Contact forces on a line: energy bounds for ABC with masses 2 : 1 : 4

Particles on a continuous line, at zero total momentum, have H = Σpᵢ²/2mᵢ − Σgᵢⱼ δ(xᵢ − xⱼ), with ħ = 1, masses m_A = 2, m_B = 1 and m_C = 4, and couplings g_AC = 2, g_BC = 1 and g_AB = 1, 2 or 5. Bound the bottom E of the spectrum of ABC, and test its stability.

Bounds given as decimals are rounded outwards (lower ones down, upper ones up), and decimal values of ε down. Percentages come from the printed numbers.

Pairs. If the kinetic energy is shared out as Σaᵢⱼpᵢⱼ², with pᵢⱼ conjugate to xᵢ − xⱼ, each attractive pair contributes at least −g²/4a. With μ the reduced mass, the naive a = 1/(4μ) drops the pairs' overall motion, and Hall and Post's a = (mᵢ + mⱼ)/(2μΣm) does not. Their optimized version also mixes spectators' momenta into each pᵢⱼ (particles are numbered alphabetically). Percentages are gaps to the best upper bound, relative to its size.
For g_AB = 1, the attractive pairs AB, AC and BC get a = (3/8, 3/16, 5/16) and E ≥ −2/3 − 16/3 − 4/5 = −34/5 (70%), or a = (9/28, 9/28, 25/56) and E ≥ −7/9 − 28/9 − 14/25 ≥ −4.449 (11%). With p₁₂ = (p₁ − p₂)/2 + (1/3)p₃, p₁₃ = (p₁ − p₃)/2 − (1/8)p₂ and p₂₃ = (p₂ − p₃)/2 − (11/28)p₁, the shares can be a = (0.3382, 0.3617, 0.3392), rounded down, and E ≥ −4.241 (5.8%).
For g_AB = 2, the attractive pairs AB, AC and BC get a = (3/8, 3/16, 5/16) and E ≥ −8/3 − 16/3 − 4/5 = −44/5 (61%), or a = (9/28, 9/28, 25/56) and E ≥ −28/9 − 28/9 − 14/25 ≥ −6.783 (24%). With p₁₂ = (p₁ − p₂)/2 + (1/4)p₃, p₁₃ = (p₁ − p₃)/2 and p₂₃ = (p₂ − p₃)/2 − (1/4)p₁, the shares can be a = (0.53061, 0.32653, 0.24489), rounded down, and E ≥ −5.968 (9.0%).
For g_AB = 5, the attractive pairs AB, AC and BC get a = (3/8, 3/16, 5/16) and E ≥ −50/3 − 16/3 − 4/5 = −114/5 (70%), or a = (9/28, 9/28, 25/56) and E ≥ −175/9 − 28/9 − 14/25 ≥ −23.12 (73%). With p₁₂ = (p₁ − p₂)/2 + (1/5)p₃, p₁₃ = (p₁ − p₃)/2 + (1/5)p₂ and p₂₃ = (p₂ − p₃)/2, the shares can be a = (0.6868, 0.2747, 0.1538), rounded down, and E ≥ −14.37 (7.3%).

Orderings. Cut space into the orderings of the particles, and split each contact's g into shares y and y′ for the two orderings that meet there. In one ordering, give the particles numbers u that step up by y from left to right. Completing the squares |∂ᵢΨ + 2mᵢuᵢΨ|², with Σmu shifted to 0, absorbs those shares and leaves the energy ε = −2[Σmu² − (Σmu)²/Σm], so E ≥ min ε. One choice is y = g/2. Another is Barta's, 2mᵢuᵢ = −∂ᵢ ln ψ for ψ = exp(−Σκᵢⱼ|xᵢ − xⱼ|) with κ = μg, and then ε is ψ's local energy. Mirror images are counted together.
For g_AB = 1, κ = 2/3 (AB), 8/3 (AC) and 4/5 (BC).
ordering | ε for y = g/2 | 2mu from ψ | its ε
ABC | −19/7 | −10/3, −2/15, 52/15 | −193/45
ACB | −27/7 | −10/3, 28/15, 22/15 | −193/45
BAC | −5 | −22/15, −2, 52/15 | −161/45
Halving is limited by BAC, where u = (0, 1/2, 3/2) and E ≥ −2[19/2 − 7²/7] = −5 (25%). Barta's choice is limited by ABC, and gives E ≥ −193/45 (7.0%).
For g_AB = 2, κ = 4/3 (AB), 8/3 (AC) and 4/5 (BC).
ordering | ε for y = g/2 | 2mu from ψ | its ε
ABC | −6 | −4, 8/15, 52/15 | −254/45
ACB | −27/7 | −4, 28/15, 32/15 | −302/45
BAC | −52/7 | −32/15, −4/3, 52/15 | −38/9
Halving is limited by BAC, where u = (0, 1, 2) and E ≥ −2[18 − 10²/7] = −52/7 (36%). Barta's choice is limited by ACB, and gives E ≥ −302/45 (23%).
For g_AB = 5, κ = 10/3 (AB), 8/3 (AC) and 4/5 (BC).
ordering | ε for y = g/2 | 2mu from ψ | its ε
ABC | −171/7 | −6, 38/15, 52/15 | −617/45
ACB | −27/7 | −6, 28/15, 62/15 | −809/45
BAC | −139/7 | −62/15, 2/3, 52/15 | −457/45
Halving is limited by ABC, where u = (0, 5/2, 3) and E ≥ −2[169/4 − (29/2)²/7] = −171/7 (82%). Barta's choice is limited by ACB, and gives E ≥ −809/45 (34%).

Best shares. Maximizing min ε, with y + y′ ≥ g at each contact, is a convex problem, whose solution is rounded here. The last column compares its multipliers with the orderings' probabilities in the best one-term trial state, each rounded so that they add up to 1. For g_AB = 1:
ordering | y | ε | probability
ABC | 0.729, 0.495 | −4.009 | 0.187 / 0.181
ACB | 1.022, 0.505 | −4.012 | 0.433 / 0.422
BAC | 0.271, 0.978 | −4.012 | 0.380 / 0.397
So E ≥ −4.012, and with six decimals in y, E ≥ −4.0107 (0.085%, 0.05 s).
For g_AB = 2:
ordering | y | ε | probability
ABC | 1.19, 0.232 | −5.493 | 0.225 / 0.227
ACB | 1.109, 0.768 | −5.499 | 0.407 / 0.371
BAC | 0.81, 0.891 | −5.497 | 0.368 / 0.402
So E ≥ −5.499, and with six decimals in y, E ≥ −5.497 (0.44%, 0.01 s).
For g_AB = 5:
ordering | y | ε | probability
ABC | 2.59, −0.58 | −13.46 | 0.294 / 0.300
ACB | 1.51, 1.58 | −13.53 | 0.325 / 0.279
BAC | 2.41, 0.49 | −13.48 | 0.381 / 0.421
So E ≥ −13.53, and with six decimals in y, E ≥ −13.485 (0.66%, 0.01 s).

Upper bounds. The state exp(−Σ c × gap between neighbours) is continuous if each rate c depends only on the two groups that the gap separates, and an ordering then has weight Π1/c, as does its mirror image.
For g_AB = 1, ψ has c = 10/3 (A|BC), 22/15 (B|AC) and 52/15 (C|AB), and the weighted mean of its ε gives E ≤ −4.002. Rates (3.3, 1.5, 3.5) give −4.0048, and a sum of six such terms gives −4.0073 (1.3 s).
For g_AB = 2, ψ has c = 4 (A|BC), 32/15 (B|AC) and 52/15 (C|AB), and the weighted mean of its ε gives E ≤ −5.437. Rates (3.9, 2.2, 3.6) give −5.455, and a sum of six such terms gives −5.473 (1.2 s).
For g_AB = 5, ψ has c = 6 (A|BC), 62/15 (B|AC) and 52/15 (C|AB), and the weighted mean of its ε gives E ≤ −13.23. Rates (5.9, 4.2, 3.9) give −13.323, and a sum of six such terms gives −13.397 (1.2 s).

Result. The same method bounds the fragments, whose energies are the break-up thresholds. For g_AB = 1, −4.0107 ≤ E ≤ −4.0073. The thresholds obey E(AC) ≥ −8/3, E(BC) ≥ −2/5 and E(AB) ≥ −1/3, so ABC is stable by at least 1.3. For g_AB = 2, −5.497 ≤ E ≤ −5.473. The thresholds obey E(AC) ≥ −8/3, E(AB) ≥ −4/3 and E(BC) ≥ −2/5, so ABC is stable by at least 2.8. For g_AB = 5, −13.485 ≤ E ≤ −13.397. The thresholds obey E(AB) ≥ −25/3, E(AC) ≥ −8/3 and E(BC) ≥ −2/5, so ABC is stable by at least 5.0.